Raising a lower bound with batches of operators: 5 electrons in 6 orbitals of SiN at 1.38 Å

SiN, with its nuclei 1.38 Å apart along z. We keep 5 electrons in 6 localized ROHF/cc-pVDZ orbitals of the doublet, and freeze the other 16. Filled in the mean field: 1 = πx(Si–N), 2 = πy(Si–N). Half filled: 3 = sp(N). Empty: 4 = πx*(Si–N), 5 = πy*(Si–N), 6 = σ*(Si–N).

Let a_p and b_p remove an up and a down electron from orbital p, and E_pq = a_p†a_q + b_p†b_q. Then H = Σ h_pq E_pq + ½ Σ (pq|rs) (E_pq E_rs − δ_qr E_ps) is defined by these rounded integrals, with h_pq = h_qp and (pq|rs) = (qp|rs) = (rs|pq). Any others are set to zero. That can drop small repulsion integrals, apart from their mean field, which we add to h. With that and the rounding, this H is only a model of the active space. Energies are in millihartree.
h11 = −2455, h22 = −2455, h33 = −2614, h44 = −1619, h55 = −1619, h66 = −1463, h14 = 448, h25 = 448, h36 = −158
(11|11) = 540, (11|22) = 490, (11|33) = 523, (11|44) = 393, (11|55) = 367, (11|66) = 408, (22|22) = 540, (22|33) = 523, (22|44) = 367, (22|55) = 393, (22|66) = 408, (33|33) = 673, (33|44) = 377, (33|55) = 377, (33|66) = 400, (44|44) = 378, (44|55) = 343, (44|66) = 357, (55|55) = 378, (55|66) = 357, (66|66) = 391
(12|12) = 25, (13|13) = 28, (14|14) = 96, (15|15) = 10, (16|16) = 27, (23|23) = 28, (24|24) = 10, (25|25) = 96, (26|26) = 27, (34|34) = 17, (35|35) = 17, (36|36) = 29, (45|45) = 17, (46|46) = 29, (56|56) = 29
(11|14) = −116, (11|25) = −102, (11|36) = 38, (22|14) = −102, (22|25) = −116, (22|36) = 38, (33|14) = −145, (33|25) = −145, (33|36) = 62, (44|14) = −24, (44|25) = −27, (44|36) = 4, (55|14) = −27, (55|25) = −24, (55|36) = 4, (66|14) = −37, (66|25) = −37, (66|36) = 16
(12|15) = −7, (12|24) = −7, (12|45) = 13, (13|16) = −2, (13|34) = −17, (13|46) = −2, (14|25) = 77, (14|36) = −33, (15|24) = 10, (15|45) = 2, (16|46) = 6, (23|26) = −2, (23|35) = −17, (23|56) = −2, (24|45) = 2, (25|36) = −33, (26|56) = 6, (34|46) = −5, (35|56) = −5

E₀ is the lowest energy of this finite-basis H for 5 electrons with total spin 1/2. ⟨H⟩ is linear in the moments γ_pq = ⟨E_pq⟩ and Γ(pq|rs) = ⟨E_pq E_rs⟩ − δ_qr γ_ps, the spin-free one- and two-electron reduced density matrices (RDMs). As H is real, we can take the state to be real, with γ_pq = γ_qp and Γ(pq|rs) = Γ(rs|pq) = Γ(qp|sr). Minimizing ⟨H⟩ over all values of the moments that meet a chosen set of necessary conditions is a semidefinite program, and gives a lower bound (the variational 2-RDM method, or bootstrap).

Our operators are the excitations E_pq, the triplet excitations M_pq = √6 b_p†a_q, the singlet pairs S_pq = b_q a_p + b_p a_q, the triplet pairs T_pq = √6 a_q a_p, the hole pairs S† and T†, and c_p = √2 a_p and c†. The square roots only clear fractions. Averaging a state over all directions of its spin leaves γ and Γ unchanged, so we always do so, for trial states too. Then γ and Γ determine the averages of our operators' products, through ⟨a_p†a_q⟩ = γ_pq/2, ⟨a_p†b_r†b_s a_q⟩ = [2Γ(pq|rs) + Γ(ps|rq)]/6 and ⟨a_p†a_r†a_s a_q⟩ = [Γ(pq|rs) − Γ(ps|rq)]/6, and the same with a and b exchanged.

The N-representability conditions that we impose are:
- Sum rules, two for the number of electrons and one for the total spin: Σ γ_pp = 5, Σ_r Γ(pq|rr) = 4γ_pq and Σ Γ(pq|qp) = −4.
- The square O†O has ⟨O†O⟩ ≥ 0 for every real combination O of the operators in a chosen basis, so that their moment matrix ⟨A†B⟩ is positive semidefinite. It has a block for each type of operator, and the constant 1 counts as type E. Complete blocks give the P (S, T), Q (S†, T†) and G (E, M) conditions.

For a cubic operator O, the three-body terms cancel in the anticommutator {O†, O} = O†O + OO†, which we take as its square. So ⟨{O†, O}⟩ ≥ 0 is one more condition on the same moments (Erdahl). Cubic operators in the basis get blocks of their own, with entries ⟨{A†, B}⟩. The blocks Ec and Ma hold the products E_pq c_r (spin 1/2) and M_pq a_r (spin 3/2), and if complete they give the T2 condition. Sc and Ta hold S_pq c_r (spin 1/2) and T_pq a_r (spin 3/2), and give T1. Not all are independent, as S_pq c_r + S_qr c_p + S_rp c_q = 0.

This H is small enough to diagonalize, so we do that first. To make a trial state, we take the main kets of the exact lowest state, and optimize and round their amplitudes. This trial state, which we don't normalize, gives an upper bound. In its kets, pq creates the singlet pair a_p†b_q† + a_q†b_p†, pp creates a_p†b_p†, and a lone p creates a_p†.
ψ = 500|11 22 3⟩ − 55|11 55 3⟩ − 55|22 44 3⟩ − 33|11 35 2⟩ − 33|22 34 1⟩ − 32|14 25 3⟩ + 11|11 25 6⟩ + 11|14 22 6⟩ + 10|12 45 3⟩ − 9|11 66 3⟩ − 9|22 66 3⟩ + 7|14 55 3⟩ + 7|25 44 3⟩ + 7|44 55 3⟩ − 6|11 44 3⟩ − 6|22 55 3⟩ − 3|11 55 6⟩ − 3|13 55 4⟩ − 3|22 44 6⟩ − 3|23 44 5⟩ − 2|13 25 4⟩ − 2|14 23 5⟩ − 2|14 25 6⟩ − 2|14 55 6⟩ − 2|25 44 6⟩
Its energy is U ≈ −7456.967, and its correlation energy, counted from its first ket, is 49. The orbitals hold 1.95, 1.95, 1.00, 0.05, 0.05 and 0.00 electrons. By the gap we mean U minus the lower bound, and by a gain or loss a rise or fall of the lower bound. We also use E₀ to judge our progress and decide when to stop.

We start with every linear and quadratic operator in the basis. The bound is then −7464.06.

For a large molecule, one solve for each operator is too slow, so here we add batches of up to 7. A candidate is an operator or small group that would give its block a negative eigenvalue at the minimizer, and its square is that of the lowest eigenvector. In each round we shortlist up to 80 candidates, by cheap estimates that use ψ. Choices are made before rounding, and ties or very near ties are broken arbitrarily. Gains, losses and computed bounds follow from the rounded gaps, so a very small gain or loss shows as zero. Moments, matrix entries, weights and other diagnostics are each rounded from unrounded values, so they can disagree in the last digits, or show as zero when small. Numbers are computed in floating point unless they are called proved. Proved bounds are rounded outwards, and the windows between them come from the printed numbers, as do percentages. By the minimizer we mean the optimal moments, taken near their analytic centre if they aren't unique.

If a square averages to −v at the minimizer, forcing it up to zero should raise the bound by about kv²/2, where k is its stiffness. A new operator often gains more than that, since it allows other squares too. One extra solve gives the stiffness of every square: 1/k = gᵀ(∇²Φ)⁻¹g, where g is the gradient of that average with respect to the independent moments, and Φ = −μ Σ log det is the interior-point solver's barrier, summed over the blocks and scalar inequalities, at the central path's point with μ = gap/200.

Candidates can overlap, if they push the minimizer the same way. With C_ij = g_iᵀ(∇²Φ)⁻¹g_j, the overlap of two is C_ij/√(C_ii C_jj), and a batch's joint estimate is the maximum of w·v − wᵀCw/2 over weights w ≥ 0. We fill batches in several ways: by violation per operator, by estimate per operator, by whatever adds most to the joint estimate per operator, and by estimate within each of the two most promising blocks, if that gives a full batch that is new. To offset the factors √6, we divide the violations in blocks Ma and Ta by 1.5 before comparing them. We then solve again for each batch and keep the best. The gains of single candidates and pairs are shown only for comparison, and the pairs are mostly those with the lowest and highest overlaps.

The dual solution is a certificate: it writes ⟨H⟩ as the bound plus nonnegative terms, such as weighted squares. A term's slack is its value in ψ, so the slacks add up to the gap and show where the bound, or ψ, falls short. In a tight certificate, an operator's square can therefore have a large weight only if the operator nearly annihilates ψ. A certificate's split into squares isn't unique, so squares that we quote in different places can come from different splits.

Round 1. The gap is 7.09.
Slack in each block or other part of the certificate, leaving out any that rounds to zero: E 2.8, M 0.8, S 0.5, S† 1.8, T 1.2.
Terms with most slack, taking at most one from each block: the square of E14 + E25 + 0.58 E44 − 0.93 + … with weight 119 has 1.2; the square of T14 + T25 − 0.04 T36 with weight 30 has 0.8.
The off-diagonal moments that lower the minimizer's energy most, relative to ψ, are Γ(14|25) = −0.280 (−0.263 in ψ; coefficient 154 in ⟨H⟩, counting every term with this moment), Γ(14|14) = −0.235 (−0.208 in ψ; coefficient 96 in ⟨H⟩), Γ(25|25) = −0.235 (−0.208 in ψ; coefficient 96 in ⟨H⟩) and Γ(13|34) = 0.13 (0.09 in ψ; coefficient −34 in ⟨H⟩).
The candidates in any of the batches:
add | lowest eigenvector of the enlarged matrix | eigenvalue −v | eigenvector's square in ψ | k | kv²/2 | gain
M33a4, M41a4, M51a5, M52a4 | 0.8 M41a4 + 0.5 M51a5 + 0.3 M52a4 + 0.1 M33a4 | −0.020 | 0.015 | 1700 | 0.34 | 0.68
M33a5, M52a5 | M52a5 + 0.1 M33a5 | −0.010 | 0.018 | 940 | 0.05 | 0.10
M63a6 | M63a6 | −0.011 | 0.0060 | 1800 | 0.11 | 0.07
S11c3, S13c4, S34c1, S44c3 | 0.7 S34c1 − 0.7 S13c4 − 0.09 S44c3 + 0.09 S11c3 | −0.078 | 0.010 | 440 | 1.3 | 1.28
S11c4 | S11c4 | −0.0075 | 0.0046 | 200 | 0.01 | 0.01
S22c5 | S22c5 | −0.0075 | 0.0046 | 200 | 0.01 | 0.01
S23c5, S55c3 | S23c5 + 0.06 S55c3 | −0.011 | 0.025 | 1200 | 0.07 | 0.12
S33c6 | S33c6 | −0.0043 | 0.0080 | 930 | 0.01 | 0.02
Some pairs of them:
one | other | overlap | gain from both
M33a4, M41a4, M51a5, M52a4 | S11c4 | 0.35 | 0.68
M33a4, M41a4, M51a5, M52a4 | S22c5 | 0.13 | 0.68
M33a5, M52a5 | S22c5 | 0.32 | 0.10
S11c3, S13c4, S34c1, S44c3 | S23c5, S55c3 | −0.39 | 1.62
The batches:
filled by | candidates | sum of estimates | joint estimate | gain
most violated | S11c3, S13c4, S34c1, S44c3; M63a6; S11c4; S22c5 | 1.43 | 1.6 | 1.48
highest estimates | S11c3, S13c4, S34c1, S44c3; M63a6; S23c5, S55c3 | 1.48 | 1.9 | 1.63
best joint estimate | S11c3, S13c4, S34c1, S44c3; S23c5, S55c3; S11c4 | 1.38 | 2.2 | 1.74
block Sc only | S11c3, S13c4, S34c1, S44c3; S23c5, S55c3; S33c6 | 1.38 | 2.1 | 1.76
block Ma only | M63a6; M33a4, M41a4, M51a5, M52a4; M33a5, M52a5 | 0.50 | 0.53 | 0.88
We keep S11c3, S13c4, S23c5, S33c6, S34c1, S44c3 and S55c3. The new certificate has S44c3 in the square of S23c5 + 0.78 S13c4 − 0.61 S34c1 + 0.08 S44c3 + …, with weight 24, and its cross terms with S44c3 supply −11 of the coefficient −34 of Γ(13|34) in ⟨H⟩.

Round 2. The gap is 5.33.
The candidates in any of the batches:
add | eigenvector | −v | in ψ | k | kv²/2 | gain
M33a4, M41a4, M51a5, M52a4 | 0.7 M41a4 + 0.6 M51a5 + 0.4 M52a4 + 0.1 M33a4 | −0.014 | 0.013 | 2400 | 0.24 | 0.25
M35a6, M62a6, M63a5 | M62a6 − 0.2 M63a5 + 0.03 M35a6 | −0.0081 | 0.0011 | 7400 | 0.24 | 0.33
M62a6, M63a5 | M62a6 − 0.3 M63a5 | −0.0060 | 0.0024 | 6800 | 0.12 | 0.14
S11c4 | S11c4 | −0.024 | 0.0046 | 330 | 0.10 | 0.07
S14c6 | S33c6 − 0.2 S14c6 − 0.08 S13c4 + … | −0.0054 | 0.011 | 2300 | 0.03 | 0.07
S22c3 | S23c5 + 0.2 S13c4 + 0.04 S55c3 − 0.04 S22c3 + … | −0.0055 | 0.019 | 8200 | 0.12 | 0.13
S22c3, S35c2 | 0.8 S35c2 − 0.6 S23c5 − 0.08 S55c3 + 0.08 S22c3 + … | −0.069 | 0.0070 | 860 | 2.0 | 1.40
S22c5 | S22c5 | −0.014 | 0.0046 | 220 | 0.02 | 0.01
S23c1, S23c4, S35c1, S35c4 | 0.8 S35c1 − 0.6 S23c4 − 0.1 S23c1 + 0.08 S35c4 | −0.028 | 0.016 | 2200 | 0.86 | 0.71
S25c3 | 0.9 S23c5 + 0.4 S25c3 + 0.06 S55c3 − 0.06 S34c1 + … | −0.019 | 0.0079 | 3800 | 0.69 | 0.72
S35c2 | 0.7 S35c2 − 0.7 S23c5 − 0.1 S55c3 + 0.05 S34c1 + … | −0.046 | 0.021 | 530 | 0.56 | 0.72
T13a4 | T13a4 | −0.018 | 0.0040 | 900 | 0.15 | 0.16
T13a5, T23a4 | 0.7 T13a5 + 0.7 T23a4 | −0.0078 | 0.0061 | 2200 | 0.07 | 0.04
Some pairs of them:
one | other | overlap | gain from both
S11c4 | S23c1, S23c4, S35c1, S35c4 | −0.34 | 0.88
S22c3, S35c2 | S25c3 | 0.91 | 1.40
S22c5 | S35c2 | −0.39 | 0.81
S25c3 | S35c2 | 1.00 | 0.72
The batches:
filled by | candidates | sum of estimates | joint estimate | gain
most violated | S35c2; S11c4; S25c3; S22c5; T13a4; S22c3; S14c6 | 1.67 | 1.1 | 1.81
highest estimates | S22c3, S35c2; S25c3; S23c1, S23c4, S35c1, S35c4 | 3.55 | 2.1 | 1.40
best joint estimate | S22c3, S35c2; S22c5; T13a5, T23a4; M62a6, M63a5 | 2.21 | 2.9 | 1.88
block Ma only | M35a6, M62a6, M63a5; M33a4, M41a4, M51a5, M52a4 | 0.48 | 0.48 | 0.57
We keep M62a6, M63a5, S22c3, S22c5, S35c2, T13a5 and T23a4. Since M63a5 takes an electron from the nearly empty πy*(Si–N), and its adjoint takes an electron from the nearly empty σ*(Si–N), both nearly annihilate ψ, and its square averages to only 0.072 there. The new certificate has M63a5 in the square of M62a6 − 0.26 M63a5, with weight 40.

Round 3. The gap is 3.45.
Slack by part: E 1.60, M 0.16, S 0.30, S† 0.47, T 0.30, Ma 0.10, Sc 0.31, Ta 0.21.
Off the diagonal, the energy is lowered most by Γ(14|14) = −0.237 (−0.208 in ψ; coefficient 96 in ⟨H⟩), Γ(25|25) = −0.234 (−0.208 in ψ; coefficient 96 in ⟨H⟩) and Γ(25|36) = 0.065 (0.042 in ψ; coefficient −66 in ⟨H⟩).
The candidates in any of the batches:
add | eigenvector | −v | in ψ | k | kv²/2 | gain
E21c4, E24c1 | 0.7 E24c1 − 0.7 E21c4 | −0.013 | 0.021 | 310 | 0.03 | 0.02
M35a6 | M62a6 − 0.2 M63a5 + 0.03 M35a6 | −0.0035 | 0.0015 | 22000 | 0.13 | 0.14
S11c4, S12c5, S22c4, S66c4 | 0.7 S12c5 + 0.7 S11c4 + 0.3 S22c4 + 0.03 S66c4 | −0.020 | 0.0015 | 1600 | 0.32 | 0.28
S11c5, S12c4 | 0.9 S12c4 + 0.3 S22c5 + 0.3 S11c5 | −0.015 | 0.0025 | 2000 | 0.23 | 0.17
S11c5, S12c4, S66c5 | 0.8 S12c4 + 0.6 S22c5 + 0.3 S11c5 + 0.03 S66c5 | −0.019 | 0.0017 | 2500 | 0.45 | 0.27
S12c5, S22c4 | 0.9 S12c5 + 0.3 S22c4 | −0.012 | 0.0032 | 1900 | 0.14 | 0.12
S56c2 | 0.9 S33c6 − 0.3 S35c2 + 0.2 S23c5 + 0.2 S56c2 + … | −0.0025 | 0.0085 | 6500 | 0.02 | 0.04
S66c5 | S22c5 + 0.03 S66c5 | −0.0083 | 0.0041 | 1100 | 0.04 | 0.01
T13a4 | T13a4 | −0.017 | 0.0040 | 940 | 0.14 | 0.10
T23a5 | T23a5 | −0.014 | 0.0040 | 680 | 0.07 | 0.07
Some pairs of them:
one | other | overlap | gain from both
S11c4, S12c5, S22c4, S66c4 | S11c5, S12c4 | 0.67 | 0.29
S11c4, S12c5, S22c4, S66c4 | S11c5, S12c4, S66c5 | 0.58 | 0.36
S12c5, S22c4 | T13a4 | 0.16 | 0.19
T13a4 | T23a5 | −0.49 | 0.24
The batches:
filled by | candidates | sum of estimates | joint estimate | gain
most violated | T13a4; T23a5; S66c5; S11c5, S12c4; E21c4, E24c1 | 0.51 | 0.45 | 0.37
highest estimates | S11c5, S12c4, S66c5; T13a4; M35a6; S12c5, S22c4 | 0.86 | 0.58 | 0.42
best joint estimate | S11c5, S12c4, S66c5; M35a6; T23a5; T13a4; S56c2 | 0.81 | 0.70 | 0.54
block Sc only | S11c5, S12c4, S66c5; S11c4, S12c5, S22c4, S66c4 | 0.77 | 0.51 | 0.36
We keep M35a6, S11c5, S12c4, S56c2, S66c5, T13a4 and T23a5.

Round 4. The gap is 2.911.
Terms with most slack: the square of E14 + 0.99 E25 + 0.61 E44 − 1.09 + … with weight 128 has 1.1; the square of S33† − 0.28 S14† + 0.23 S11† + 0.21 S22† + … with weight 34 has 0.37.
The candidates in any of the batches:
add | eigenvector | −v | in ψ | k | kv²/2 | gain
M32a6 | M62a6 − 0.3 M63a5 − 0.06 M32a6 + … | −0.00036 | 0.0010 | 53000 | 0.003 | 0.011
M34a6, M61a6, M63a4 | M61a6 − 0.3 M63a4 + 0.03 M34a6 | −0.0032 | 0.0017 | 13000 | 0.067 | 0.079
M53a6, M62a3, M65a6 | 0.9 M62a6 − 0.3 M65a6 − 0.3 M63a5 − 0.08 M53a6 + … | −0.0013 | 0.0015 | 25000 | 0.021 | 0.052
S11c4 | S11c4 | −0.0083 | 0.0046 | 360 | 0.012 | 0.014
S11c4, S66c4 | S11c4 + 0.03 S66c4 | −0.014 | 0.0031 | 360 | 0.035 | 0.039
S14c2, S33c2 | 0.6 S22c5 − 0.5 S14c2 + 0.4 S11c5 + 0.4 S33c2 + … | −0.012 | 0.0040 | 670 | 0.048 | 0.084
S14c6 | S33c6 − 0.2 S14c6 + 0.2 S56c2 − 0.09 S34c1 + … | −0.0036 | 0.011 | 3400 | 0.022 | 0.046
S16c4 | S33c6 + 0.2 S16c4 + 0.1 S56c2 − 0.06 S35c2 + … | −0.0020 | 0.0094 | 9400 | 0.019 | 0.032
S24c1 | 0.7 S22c5 + 0.6 S12c4 + 0.4 S24c1 + 0.3 S11c5 + … | −0.0030 | 0.0021 | 4500 | 0.020 | 0.031
S46c1 | S33c6 + 0.2 S46c1 + 0.1 S56c2 − 0.1 S34c1 + … | −0.0023 | 0.0093 | 8500 | 0.022 | 0.038
Some pairs of them:
one | other | overlap | gain from both
S11c4, S66c4 | S14c2, S33c2 | −0.17 | 0.155
S14c6 | S16c4 | 0.96 | 0.047
S14c6 | S46c1 | 0.97 | 0.047
S16c4 | S24c1 | −0.06 | 0.074
The batches:
filled by | candidates | sum of estimates | joint estimate | gain
most violated | S11c4; S14c2, S33c2; S14c6; S24c1; S46c1; S16c4 | 0.143 | 0.076 | 0.149
highest estimates | S14c2, S33c2; S14c6; S46c1; M34a6, M61a6, M63a4 | 0.159 | 0.11 | 0.168
best joint estimate | S14c2, S33c2; S11c4, S66c4; M34a6, M61a6, M63a4 | 0.150 | 0.16 | 0.202
block Sc only | S14c2, S33c2; S14c6; S46c1; S24c1; S11c4, S66c4 | 0.147 | 0.11 | 0.180
block Ma only | M34a6, M61a6, M63a4; M53a6, M62a3, M65a6; M32a6 | 0.091 | 0.077 | 0.117
We keep M34a6, M61a6, M63a4, S11c4, S14c2, S33c2 and S66c4. The new certificate has M34a6 in the square of M61a6 − 0.28 M63a4 + 0.03 M34a6, with weight 27.

With 28 operators added, the bound is −7459.676 and the gap is 2.709. We stop here, because none of the batches that we try next would close even a twentieth of the gap.

To judge what completing one block would gain, we can add up kv²/2 over the negative eigenvectors that it would have at the last minimizer:
block | lowest eigenvalue | Σ kv²/2 | gain
Ec | −0.021 | 0.79 | 0.847
Ma | −0.0060 | 0.10 | 0.182
Sc | −0.015 | 0.18 | 0.259
Ta | −0.000074 | <0.001 | 0.001
Completing every cubic block would leave a gap of 1.703.

Call an orbital full if it holds over 1.5 electrons in ψ, empty if under 0.5, and otherwise half-full. This is what the bound loses when a whole class of operators is taken out of the basis, leaving aside the constant and any linear operators:
block | takes electrons from | puts them into | operators | loss
Ma | empty, empty | half-full | 2 | 0.158
Ma | empty, full | empty | 2 | 0.272
Ma | empty, half-full | empty | 2 | 0.262
Sc | full, full, half-full | – | 2 | 1.45
Sc | empty, full, full | – | 5 | 0.235
Sc | empty, full, half-full | – | 4 | 3.55
Sc | full, half-full, half-full | – | 1 | 0.053
Sc | empty, half-full, half-full | – | 1 | 0.31
Sc | empty, empty, half-full | – | 2 | 1.44
Sc | empty, empty, full | – | 1 | 0.005
Sc | empty, empty, empty | – | 2 | 0.118
Ta | empty, full, half-full | – | 4 | 0.151

The sum-of-squares certificate for the conditions that we chose, rounded to rational numbers and verified in exact arithmetic, proves E₀ ≥ −7459.677. These are some of its main squares:
weight | operator | slack
163 | E25 + 0.58 E14 + 0.5 E44 − 0.85 + … | 0.88
42 | M62a6 − 0.3 M63a5 + 0.03 M35a6 | 0.07
19 | S13c4 − 0.85 S34c1 + 0.79 S23c5 − 0.68 S35c2 + … | 0.09
7.0 | S22c5 − 0.61 S14c2 + 0.56 S11c5 + 0.53 S12c4 + … | 0.04
6.1 | S23c5 − 0.86 S35c2 + 0.09 S55c3 − 0.09 S22c3 + … | 0.04
3.4 | T13a5 + 0.96 T23a4 | 0.04
Since S23c5 takes an electron from the nearly empty πy*(Si–N), and its adjoint puts an electron into the nearly full πy(Si–N), both nearly annihilate ψ, and its square averages to only 0.029 there.

With the trial state, we have proved −7459.677 ≤ E₀ ≤ −7456.967, a window of 2.710, or 5.5% of ψ's correlation energy. Our earlier diagonalization gave E₀ ≈ −7457.112, so the lower bound is off by 2.565 and the upper by 0.145.